Bounds from concavity in the two-orbital Kanamori model on the sawtooth chain at n = 2

Spin-½ electrons move on an infinite one-dimensional lattice with sites A and B in each cell. Each site i also has a second orbital, labelled i′. Each cell's bonds, with the far end's cell offset in brackets, are of two types:
  α (base): A–A(1), with t = 1, t′ = 0.2
  β (teeth): A–B, B–A(1), with t = 2, t′ = 0.4
Coordination numbers are 4 for A, and 2 for B.

  H = Σ_bonds [−t T_ij − t′ T_i′j′] + Σ_sites [U d_i + U₂ d_i′ + ε′ n_i′ + U′ n_i n_i′ − J_H(2 S_i·S_i′ + (1/2) n_i n_i′ − P_ii′)],

with T_ij = Σ_σ (c†_iσ c_jσ + h.c.), n_i = n_i↑ + n_i↓, d_i = n_i↑ n_i↓, S_i the spin at i and P_ij = c†_i↑ c†_i↓ c_j↓ c_j↑ + h.c. Here U = 6, U₂ = 6, ε′ = 1, U′ = 3 and J_H = 1.5. There are n = 2 electrons per site, or 4 per cell, and e is the ground-state energy per site. Let x = 2 be the hopping on the β bonds. What do energy bounds at other values of x prove about w = ⟨∂H/∂x⟩ per site, in any ground state at x = 2?

Bounds on e and w are rounded outwards (lower ones down, upper ones up). Gaps come from the printed numbers.

Here w = −⟨T_ij on β bonds⟩, averaged over equivalent terms. The ground state at x = 2 is a trial state at any other x, so e(x) ≤ e(2) + (x − 2)w. A lower bound at a larger x therefore limits w from below, and one at a smaller x from above.

Lower bounds come from Anderson's argument. In a symmetry-averaged state equivalent terms have equal means, so one cell of H − μ Σ (n_i + n_i′) has the same mean as any cluster operator h with the same total coefficient for each type of term. That mean is at least the lowest level of h over all particle numbers, or the sum of these if several clusters share h. The coefficients are optimized on the sites A0 B0 (I) and A0 A1 (II), and then on A0 B0 A1, in 0.4 s a point. Sites are named by position, so B1 is site B of cell 1. Upper bounds are from matrix-product states of bond dimension up to 56. The gap between the two is given relative to the energy that the upper bound gains over uncorrelated sites, filled at random so as to minimize just the on-site terms.

At x = 2, with sites numbered from 1 as listed, the coefficients on two sites, at μ = 5.29, round to
  h on I = −4 T_12 − 0.8 T_1′2′ + 0.89 P_11′ + 1.5 P_22′ − 1.8 S_1·S_1′ − 3 S_2·S_2′ + 3.6 d_1 + 3.6 d_1′ + 6 d_2 + 6 d_2′ + 1.35 n_1 n_1′ + 2.25 n_2 n_2′ − 2.2 n_1′ − 4.29 n_2′ − 3.19 n_1 − 5.29 n_2.
  h on II = −T_12 − 0.2 T_1′2′ + 0.61(P_11′ + P_22′)/2 − 1.2(S_1·S_1′ + S_2·S_2′)/2 + 2.4(d_1 + d_2)/2 + 2.4(d_1′ + d_2′)/2 + 0.9(n_1 n_1′ + n_2 n_2′)/2 − 2.09(n_1′ + n_2′)/2 − 2.1(n_1 + n_2)/2.
With 0, 1, 2, … electrons the lowest levels are about 0.00, −8.38, −14.51, −17.08, −18.123, −15.18, −10.72, −4.64, 3.66 on I; 0.00, −2.05, −3.60, −4.43, −4.978, −4.42, −3.58, −2.03, 0.02 on II. The proved minima give e ≥ [−18.1229 − 4.9783 + 5.29 × 4]/2 ≥ −0.971.

At x = 4, the coefficients on two sites, at μ = 4.98, round to
  h on I = −8 T_12 − 0.8 T_1′2′ + 1.1 P_11′ + 1.5 P_22′ − 2.31 S_1·S_1′ − 3 S_2·S_2′ + 4.67 d_1 + 3.62 d_1′ + 6 d_2 + 6 d_2′ + 1.66 n_1 n_1′ + 2.25 n_2 n_2′ − 2.2 n_1′ − 3.98 n_2′ − 3.72 n_1 − 4.98 n_2.
  h on II = −T_12 − 0.2 T_1′2′ + 0.4(P_11′ + P_22′)/2 − 0.69(S_1·S_1′ + S_2·S_2′)/2 + 1.33(d_1 + d_2)/2 + 2.38(d_1′ + d_2′)/2 + 0.59(n_1 n_1′ + n_2 n_2′)/2 − 1.78(n_1′ + n_2′)/2 − 1.26(n_1 + n_2)/2.
The levels are about 0.00, −12.37, −22.30, −24.52, −25.205, −21.99, −17.23, −6.75, 6.17 on I; 0.00, −1.63, −2.96, −3.77, −4.293, −3.77, −2.96, −1.64, −0.01 on II. The proved minima give e ≥ [−25.2053 − 4.2935 + 4.98 × 4]/2 ≥ −4.790.

The table's other lower bounds, including all those on 3 sites, come from separate certificates that are not shown. Unless stated otherwise, what follows uses the better lower bound in each row.
x | lower bound, 2 sites | lower bound, 3 sites | upper bound | uncorrelated sites | gap
0 | 1.931 | 2.093 | – | – | –
0.5 | 1.536 | 2.053 | – | – | –
1 | 0.784 | 1.882 | 2.109 | 2.500 | 58%
1.5 | −0.067 | 1.528 | – | – | –
2 | −0.971 | 0.967 | 1.334 | 2.500 | 31%
3 | −2.856 | −0.287 | – | – | –
4 | −4.790 | −1.618 | −0.831 | 2.500 | 24%
6 | −8.718 | −4.364 | – | – | –
8 | −12.679 | −7.151 | – | – | –

The chords from x = 2 are:
  to 0: w ≤ (1.334 − 2.093)/2 ≤ −0.379
  to 0.5: w ≤ (1.334 − 2.053)/1.5 ≤ −0.479
  to 1: w ≤ (1.334 − 1.882) ≤ −0.548
  to 1.5: w ≤ (1.334 − 1.528)/0.5 ≤ −0.388
  to 3: w ≥ (−0.287 − 1.334) ≥ −1.621
  to 4: w ≥ (−1.618 − 1.334)/2 ≥ −1.476
  to 6: w ≥ (−4.364 − 1.334)/4 ≥ −1.425
  to 8: w ≥ (−7.151 − 1.334)/6 ≥ −1.415
So −1.415 ≤ w ≤ −0.548, from x = 8 and 1. The trial state has −0.937 (uncertified). With two sites the range is −2.336 to −0.298. The short chord to 3 is not the best, and over so small a step the gap 0.367 amounts to 0.37 in w.

At x = 1 the best chords go to 2 and 0: w ≥ (0.967 − 2.109) ≥ −1.142 and w ≤ (2.109 − 2.093) ≤ 0.016, against −0.552 in the trial state.
At x = 4 the best chords go to 8 and 1.5: w ≥ (−7.151 + 0.831)/4 ≥ −1.580 and w ≤ (−0.831 − 1.528)/2.5 ≤ −0.943, against −1.169 in the trial state.
These two ranges overlap, so they do not prove that w changes at all. Concavity also fills in the table: e(2.5) is at least the average of 0.967 and −0.287, so at least 0.340, and at most 1.334 + 0.5 × (−0.548) ≤ 1.060.